He₂³⁺ at a bond length of 2.5, lowest σu state: bounding the mean inverse distance from a nucleus from both sides by a moment bootstrap

An electron moves around two fixed nuclei on the z axis: A, of charge 2, at z = −1.25, and B, of charge 2, at z = 1.25. Its distances are a from A and b from B. E is the lowest level with angular momentum 0 about the z axis that is odd in z. In atomic units, without the constant Coulomb energy between A and B,
  H = −∇²/2 + V, with V = −2/a − 2/b.
Take it as known from a trial state that E ≤ −2.70916. The trial state's other means are not bounds, however. The task is to bound the mean inverse distance from a nucleus in the exact state, without a basis set.

The configurations are |a − b| ≤ 2.5 ≤ a + b. Let c = (a² + b² − 6.25)/(2ab), the cosine of the angle between the directions to A and B. Also z = (a² − b²)/5. The lowest state is unique and has no nodes beyond those that its symmetry forces, so it is χ times a function of a and b that is symmetric in a and b, where χ = z. As ∇²χ = 0, ∇²(χf) = χΔf, where Δf = ∇²f + 2∇χ·∇f/χ. Then
  |∇a|² = 1, |∇b|² = 1, ∇a·∇b = c, Δa = 5/(2az) + 4/a, Δb = 4/b − 5/(2bz).
The quantity to bound is the mean of O = 1/(2a) + 1/(2b). In the trial state, which comes from a large variational calculation, this mean is about 1.254 (computed).

Let ψ be the lowest state, ⟨X⟩ the mean of X with weight |ψ|², and g = ∇ ln(ψ/χ). For any function f, ⟨f(H − E)⟩ = 0, which after integrating by parts reads
  ⟨f|g|²/2 + f(V − E) − Δf/4⟩ = 0.
For any vector field Y, integrating by parts gives
  ⟨Y·g + div Y/2⟩ = 0,
where div includes the weight |χ|², so that div(h∇v) = ∇h·∇v + hΔv. Here Y and ∇f must stay bounded near the charges, have no jumps, and grow at most like a power, so that no boundary term is left. The bootstrap keeps a few of these identities, forgets that they come from a wave function, and allows any probability distribution of the configuration and of g that satisfies them. The bound is the most extreme mean of any allowed distribution. An identity that this distribution already satisfies can't improve it alone. One that it violates may not either, if other distributions tie with it. To prove a bound, add the identities with multipliers, so that f and Y become sums. Completing the square in g gives
  ⟨f(V − E) − Δf/4 + div Y/2 − |Y|²/(2f)⟩ ≤ 0, provided that f ≥ 0.
As f ≥ 0, this stays true with E raised to −2.70916. Call the function in these brackets U. Then if O + U ≥ C everywhere, ⟨O⟩ ≥ C, and if O − U ≤ C everywhere, ⟨O⟩ ≤ C. “Proved” means that this was verified rigorously for all configurations by Bernstein subdivision. Proved bounds are rounded outwards. Limits are for ε → 0⁺, and a vanishing probability can still add to a mean that is large there. The distributions are rounded, so they meet even the kept identities only to within about 3% of their terms.

Each round scans a list of 16 simple identities for single additions, taking each f with its matching Y. It also looks for groups, by adding all the identities up to some degree and, if they gain, dropping the least useful in turn. It sets aside additions that gain too little, are numerically doubtful, or would bring more than 6 new identities or 14 in all. Of the rest it keeps the one with the largest estimate of ln(old gap/new gap)/(n + 1), even if another has a better bound. Here n is the number of identities added, and the gap is to the trial state's mean of O. Any other additions shown are picked afterwards, and only if their bounds are worse and don't nearly tie. The tests on the distributions also come afterwards, and play no part in the choice.

First the lower bound. Start with (1) and (2):
  (1) f = 1: ⟨|g|²⟩/2 − 2⟨1/a⟩ − 2⟨1/b⟩ − E = 0.
  (2) Y = ∇a + ∇b: ⟨∇a·g⟩ + ⟨∇b·g⟩ + 5⟨1/(az)⟩/4 − 5⟨1/(bz)⟩/4 + 2⟨1/a⟩ + 2⟨1/b⟩ = 0.
With f = 0.3 and Y = 0.1∇a + 0.1∇b, ⟨O⟩ ≥ 0.74 is proved.
The allowed distribution with the smallest ⟨O⟩ is about this one (computed), which no wave function has:
  probability 1 at a = 1/ε + 2.5, b = 1/ε (far away, on the axis, on the side of B), with g = −0.333∇a − 0.333∇b
  probability 1.5ε at a = 2.5 + ε, b = ε (at B), with g = −0.333∇a − 0.333∇b

Round 1. Some of the candidate identities, tested on this distribution with E = −2.70916:
  (3) f = a + b: ⟨(a + b)|g|²⟩/2 − 5⟨1/(az)⟩/8 + 5⟨1/(bz)⟩/8 − ⟨1/a⟩ − ⟨1/b⟩ − 4 − 2⟨a/b⟩ − 2⟨b/a⟩ − E⟨a + b⟩ = 0.
    Here the left side tends to +∞.
  (4) Y = a∇b + b∇a: ⟨b∇a·g⟩ + ⟨a∇b·g⟩ − 5⟨a/(bz)⟩/4 + 5⟨b/(az)⟩/4 + 2⟨a/b⟩ + 2⟨b/a⟩ + ⟨c⟩ = 0.
    Here the left side tends to −∞.
  (5) f = ab: ⟨ab|g|²⟩/2 + 5⟨a/(bz)⟩/8 − 5⟨b/(az)⟩/8 − ⟨a/b⟩ − ⟨b/a⟩ − 2⟨a⟩ − 2⟨b⟩ − ⟨c⟩/2 − E⟨ab⟩ = 0.
    Here the left side tends to +∞.
  (6) Y = ab∇a + ab∇b: ⟨ab∇a·g⟩ + ⟨ab∇b·g⟩ − 5⟨a/z⟩/4 + 5⟨b/z⟩/4 + ⟨a(5 + c)⟩/2 + ⟨b(5 + c)⟩/2 = 0.
    Here the left side tends to −∞.
Adding identities to those kept so far would give (computed):
  (3) and (4): ⟨O⟩ ≥ 1.08
  (5) and (6): ⟨O⟩ ≥ 0.99
Keep (3) and (4). Leaving one of them out would give, for example (computed):
  (3) alone: ⟨O⟩ ≥ 0.92
With f = 0.45 + 0.12a + 0.12b and Y = (0.6 + 0.2b)∇a + (0.6 + 0.2a)∇b, ⟨O⟩ ≥ 1.071 is proved.
The allowed distribution with the smallest ⟨O⟩ is about this one (computed), which no wave function has:
  probability 0.63 at a = 3.18, b = 0.68 (on the axis, on the side of B), with g = −0.806∇a − 1.35∇b
  probability 0.37 at a = 2.07, b = 0.43 (between A and B, on the side of B), with g = −0.915∇a − 1.35∇b

Round 2. Some of the candidate identities, tested on this distribution with E = −2.70916:
  (7) f = a² + b²: ⟨(a² + b²)|g|²⟩/2 − 5 − 2⟨a²/b⟩ − 2⟨a⟩ − 2⟨b²/a⟩ − 2⟨b⟩ − E⟨a² + b²⟩ = 0.
    Here the left side is 15.6 − 5.0 − 26.1 − 5.5 − 0.2 − 1.2 + 22.5 ≈ 0.1.
  (8) Y = a²∇a + b²∇b: ⟨a²∇a·g⟩ + ⟨b²∇b·g⟩ + 5⟨a/z⟩/4 − 5⟨b/z⟩/4 + 3⟨a⟩ + 3⟨b⟩ = 0.
    Here the left side is −13.0 − 0.7 + 2.5 − 0.5 + 8.3 + 1.8 ≈ −1.6.
  (9) Y = a²∇b + b²∇a: ⟨b²∇a·g⟩ + ⟨a²∇b·g⟩ − 5⟨a²/(bz)⟩/4 + 5⟨b²/(az)⟩/4 + 2⟨a²/b⟩ + 2⟨b²/a⟩ + ⟨ac⟩ + ⟨bc⟩ = 0.
    Here the left side is −0.6 − 14.4 − 11.7 + 0.1 + 26.1 + 0.2 + 1.2 + 0.3 ≈ 1.2.
  (10) Y = a∇a + b∇b: ⟨a∇a·g⟩ + ⟨b∇b·g⟩ + 5 = 0.
    Here the left side is −3.99 − 0.99 + 5.00 ≈ 0.02.
Adding identities to those kept so far would give (computed):
  (7), (8) and (9): ⟨O⟩ ≥ 1.177
  (10): ⟨O⟩ ≥ 1.101
Keep (7), (8) and (9). Leaving one of them out would give, for example (computed):
  (7) and (8) alone: ⟨O⟩ ≥ 1.133
  (7) and (9) alone: ⟨O⟩ ≥ 1.174
With f = 0.9 + 0.13a + 0.13b + 0.065a² + 0.065b² and Y = (1.454 + 0.2b + 0.009a² + 0.14b²)∇a + (1.454 + 0.2a + 0.14a² + 0.009b²)∇b, ⟨O⟩ ≥ 1.174 is proved.
The allowed distribution with the smallest ⟨O⟩ is about this one (computed), which no wave function has:
  probability 0.75 at a = 2.84, b = 0.73 (on the side of B), with g = −0.909∇a − 1.64∇b
  probability 0.25 at a = 2, b = 0.5 (between A and B, on the side of B), with g = −1.08∇a − 1.61∇b
  probability 0.44ε at a = 2.5 + ε, b = ε (at B), with g = −0.926∇a − 1.73∇b
  probability 0.058ε² at a = 1/ε + 2.5, b = 1/ε (far away, on the axis, on the side of B), with g = −1.15∇a − 1.15∇b

Round 3. Some of the candidate identities, tested on this distribution with E = −2.70916:
  (11) f = a²b + ab²: ⟨(a²b + ab²)|g|²⟩/2 + 5⟨a²/(bz)⟩/8 + 5⟨a/z⟩/4 − 5⟨b²/(az)⟩/8 − 5⟨b/z⟩/4 − ⟨a²/b⟩ − 5⟨a⟩/2 − ⟨b²/a⟩ − 5⟨b⟩/2 − 2⟨a²⟩ − 4⟨ab⟩ − ⟨ac⟩ − 2⟨b²⟩ − ⟨bc⟩ − E⟨a²b + ab²⟩ = 0.
    Here the left side tends to +∞.
  (12) Y = a²b∇b + ab²∇a: ⟨ab²∇a·g⟩ + ⟨a²b∇b·g⟩ − 5⟨a²/z⟩/4 + 5⟨b²/z⟩/4 + 5⟨a²⟩/2 + 5⟨b²⟩/2 + 2⟨abc⟩ = 0.
    Here the left side tends to −∞.
  (13) Y = a²b∇a + ab²∇b: ⟨a²b∇a·g⟩ + ⟨ab²∇b·g⟩ + 6⟨ab⟩ + ⟨a²c⟩/2 + ⟨b²c⟩/2 = 0.
    Here the left side tends to −∞.
  (5) as above.
    Here the left side is 4.23 + 2.59 − 0.13 − 5.02 − 0.26 − 5.26 − 1.35 − 0.09 + 5.05 ≈ −0.24.
  (6) as above.
    Here the left side is −2.86 − 3.62 − 2.60 + 0.66 + 6.93 + 1.77 ≈ 0.28.
  (10) as above.
    Here the left side is −3.65 − 1.25 + 5.00 ≈ 0.10.
Adding identities to those kept so far would give (computed):
  (11), (12) and (13): ⟨O⟩ ≥ 1.197
  (5) and (6): ⟨O⟩ ≥ 1.201
  (6): ⟨O⟩ ≥ 1.189
  (10): ⟨O⟩ ≥ 1.210
Keep (10). With f = −0.238 + 0.45a + 0.45b + 0.0301a² + 0.0301b² and Y = (−0.024 + 0.7a + 0.36b − 0.09a² + 0.16b²)∇a + (−0.024 + 0.36a + 0.7b + 0.16a² − 0.09b²)∇b, ⟨O⟩ ≥ 1.208 is proved.
The allowed distribution with the smallest ⟨O⟩ is about this one (computed), which no wave function has:
  probability 0.522 at a = 2.45, b = 0.45 (on the side of B), with g = −1.07∇a − 1.69∇b
  probability 0.38 at a = 3.08, b = 0.94 (on the side of B), with g = −0.934∇a − 1.69∇b
  probability 0.098 at a = 1.85, b = 0.65 (between A and B, on the side of B), with g = −1.26∇a − 1.6∇b
  probability 0.32ε at a = 2.5 + ε, b = ε (at B), with g = −1.08∇a − 1.74∇b
  probability 0.011ε² at a = 1/ε + 2.5, b = 1/ε (far away, on the axis, on the side of B), with g = −1.16∇a − 1.16∇b

Round 4. Some of the candidate identities, tested on this distribution with E = −2.70916:
  (14) f = a³ + b³: ⟨(a³ + b³)|g|²⟩/2 − 15⟨a/z⟩/8 + 15⟨b/z⟩/8 − 9⟨a⟩/2 − 9⟨b⟩/2 − 2⟨a³/b⟩ − 2⟨a²⟩ − 2⟨b³/a⟩ − 2⟨b²⟩ − E⟨a³ + b³⟩ = 0.
    Here the left side tends to +∞.
  (15) Y = a³∇b + b³∇a: ⟨b³∇a·g⟩ + ⟨a³∇b·g⟩ − 5⟨a³/(bz)⟩/4 + 5⟨b³/(az)⟩/4 + 2⟨a³/b⟩ + 2⟨b³/a⟩ + 3⟨a²c⟩/2 + 3⟨b²c⟩/2 = 0.
    Here the left side tends to −∞.
  (16) Y = a³∇a + b³∇b: ⟨a³∇a·g⟩ + ⟨b³∇b·g⟩ + 5⟨a²/z⟩/4 − 5⟨b²/z⟩/4 + 7⟨a²⟩/2 + 7⟨b²⟩/2 = 0.
    Here the left side tends to −∞.
  (6) as above.
    Here the left side is −2.93 − 3.62 − 2.61 + 0.65 + 6.89 + 1.73 ≈ 0.11.
  (11) as above.
    Here the left side tends to +∞.
  (12) as above.
    Here the left side tends to −∞.
  (13) as above.
    Here the left side tends to −∞.
Adding identities to those kept so far would give (computed):
  (6): ⟨O⟩ ≥ 1.214
  (11), (12) and (13): ⟨O⟩ ≥ 1.221
  (14), (15) and (16): ⟨O⟩ ≥ 1.228
Keep (14), (15) and (16). Leaving one of them out would give, for example (computed):
  (14) and (15) alone: ⟨O⟩ ≥ 1.213
  (14) and (16) alone: ⟨O⟩ ≥ 1.225
With f = −0.0452 + 0.769a + 0.769b − 0.155a² − 0.155b² + 0.023a³ + 0.023b³ and Y = (0.471 + 1.1a + 0.28b − 0.454a² + 0.3b² + 0.06a³ − 0.04b³)∇a + (0.471 + 0.28a + 1.1b + 0.3a² − 0.454b² − 0.04a³ + 0.06b³)∇b, ⟨O⟩ ≥ 1.227 is proved.

Now the upper bound. Start with (1) and (2).
With f = 0.25 and Y = ∇a + ∇b, ⟨O⟩ ≤ 7.4 is proved.

Round 1. Adding identities to those kept so far would give (computed):
  (11), (12) and (13): ⟨O⟩ ≤ 4.5
  (5) and (6): ⟨O⟩ ≤ 5.7
  (3) and (4): ⟨O⟩ ≤ 1.7
Keep (3) and (4). Leaving one of them out would give, for example (computed):
  (3) alone: ⟨O⟩ ≤ 5.6
With f = 0.03 + 0.34a + 0.34b and Y = (0.8 + 0.7b)∇a + (0.8 + 0.7a)∇b, ⟨O⟩ ≤ 1.7 is proved.
The allowed distribution with the largest ⟨O⟩ is about this one (computed), which no wave function has:
  probability 0.59 at a = 2.97, b = 0.47 (on the axis, on the side of B), with g = −0.941∇a − 2.4∇b
  probability 0.41 at a = 2.265, b = 0.235 (between A and B, on the side of B), with g = −1.1∇a − 2.71∇b

Round 2. Some of the candidate identities, tested on this distribution with E = −2.70916:
  (10) as above.
    Here the left side is −4.36 − 1.08 + 5.00 ≈ −0.44.
  (14) as above.
    Here the left side is 93 − 4 + 0.5 − 12 − 2 − 106 − 15 − 0.05 − 0.3 + 55 ≈ 9.
  (15) as above.
    Here the left side is −0.2 − 59 − 49 + 0.02 + 106 + 0.05 + 5 + 0.2 ≈ 3.
  (16) as above.
    Here the left side is −44.0 − 0.2 + 6.4 − 0.1 + 25.6 + 0.5 ≈ −11.8.
Adding identities to those kept so far would give (computed):
  (10): ⟨O⟩ ≤ 1.52
  (14), (15) and (16): ⟨O⟩ ≤ 1.53
Keep (10). With f = 0.955 + 0.04a + 0.04b and Y = (1.9 − 0.4a + 0.31b)∇a + (1.9 + 0.31a − 0.4b)∇b, ⟨O⟩ ≤ 1.53 is proved.
The allowed distribution with the largest ⟨O⟩ is about this one (computed), which no wave function has:
  probability 0.75 at a = 2.78, b = 0.58 (on the side of B), with g = −0.888∇a − 2.32∇b
  probability 0.25 at a = 2.32, b = 0.18 (between A and B, on the side of B), with g = −0.974∇a − 2.41∇b
  probability 0.01ε at a = 1/ε + 2.5, b = 1/ε (far away, on the axis, on the side of B), with g = 1.13∇a + 1.13∇b

Round 3. Some of the candidate identities, tested on this distribution with E = −2.70916:
  (11) as above.
    Here the left side tends to +∞.
  (12) as above.
    Here the left side tends to +∞.
  (13) as above.
    Here the left side tends to +∞.
  (7) as above.
    Here the left side tends to +∞.
  (9) as above.
    Here the left side tends to +∞.
  (8) as above.
    Here the left side tends to +∞.
  (5) as above.
    Here the left side tends to +∞.
  (6) as above.
    Here the left side tends to +∞.
Adding identities to those kept so far would give (computed):
  (11), (12) and (13): ⟨O⟩ ≤ 1.455
  (7), (8) and (9): ⟨O⟩ ≤ 1.372
  (5) and (6): ⟨O⟩ ≤ 1.510
Keep (7), (8) and (9). Leaving one of them out would give, for example (computed):
  (7) and (9) alone: ⟨O⟩ ≤ 1.499
  (7) and (8) alone: ⟨O⟩ ≤ 1.377
With f = 2.205 − 0.65a − 0.65b + 0.1a² + 0.1b² and Y = (3.255 − 1.5a − 0.29b + 0.22a² + 0.01b²)∇a + (3.255 − 0.29a − 1.5b + 0.01a² + 0.22b²)∇b, ⟨O⟩ ≤ 1.376 is proved.
The allowed distribution with the largest ⟨O⟩ is about this one (computed), which no wave function has:
  probability 0.49 at a = 2.46, b = 0.92 (on the side of B), with g = −0.914∇a − 2.02∇b
  probability 0.32 at a = 3, b = 0.5 (on the axis, on the side of B), with g = −0.693∇a − 2.08∇b
  probability 0.19 at a = 2.34, b = 0.16 (between A and B, on the side of B), with g = −0.799∇a − 2.12∇b
  probability 0.084ε² at a = 1/ε + 2.5, b = 1/ε (far away, on the axis, on the side of B), with g = −1.15∇a − 1.15∇b

Round 4. Some of the candidate identities, tested on this distribution with E = −2.70916:
  (6) as above.
    Here the left side is −2.76 − 4.00 − 2.64 + 0.69 + 6.87 + 1.70 ≈ −0.14.
  (5) as above.
    Here the left side is 5.15 + 3.07 − 0.14 − 6.01 − 0.25 − 5.22 − 1.28 − 0.10 + 4.73 ≈ −0.05.
  (14) as above.
    Here the left side tends to +∞.
  (15) as above.
    Here the left side tends to −∞.
  (16) as above.
    Here the left side tends to −∞.
  (11) as above.
    Here the left side tends to +∞.
  (12) as above.
    Here the left side tends to −∞.
  (13) as above.
    Here the left side tends to −∞.
Adding identities to those kept so far would give (computed):
  (6): ⟨O⟩ ≤ 1.368
  (5) and (6): ⟨O⟩ ≤ 1.358
  (14), (15) and (16): ⟨O⟩ ≤ 1.318
  (11), (12) and (13): ⟨O⟩ ≤ 1.347
Keep (14), (15) and (16). Leaving one of them out would give, for example (computed):
  (14) and (15) alone: ⟨O⟩ ≤ 1.322
With f = 3.154 − 0.93a − 0.93b + 0.14a² + 0.14b² + 0.01a³ + 0.01b³ and Y = (4.618 − 2.24a − 1.05b + 0.5a² + 0.26b² − 0.03a³ + 0.009b³)∇a + (4.618 − 1.05a − 2.24b + 0.26a² + 0.5b² + 0.009a³ − 0.03b³)∇b, ⟨O⟩ ≤ 1.321 is proved.

Together, 1.227 ≤ ⟨O⟩ ≤ 1.321.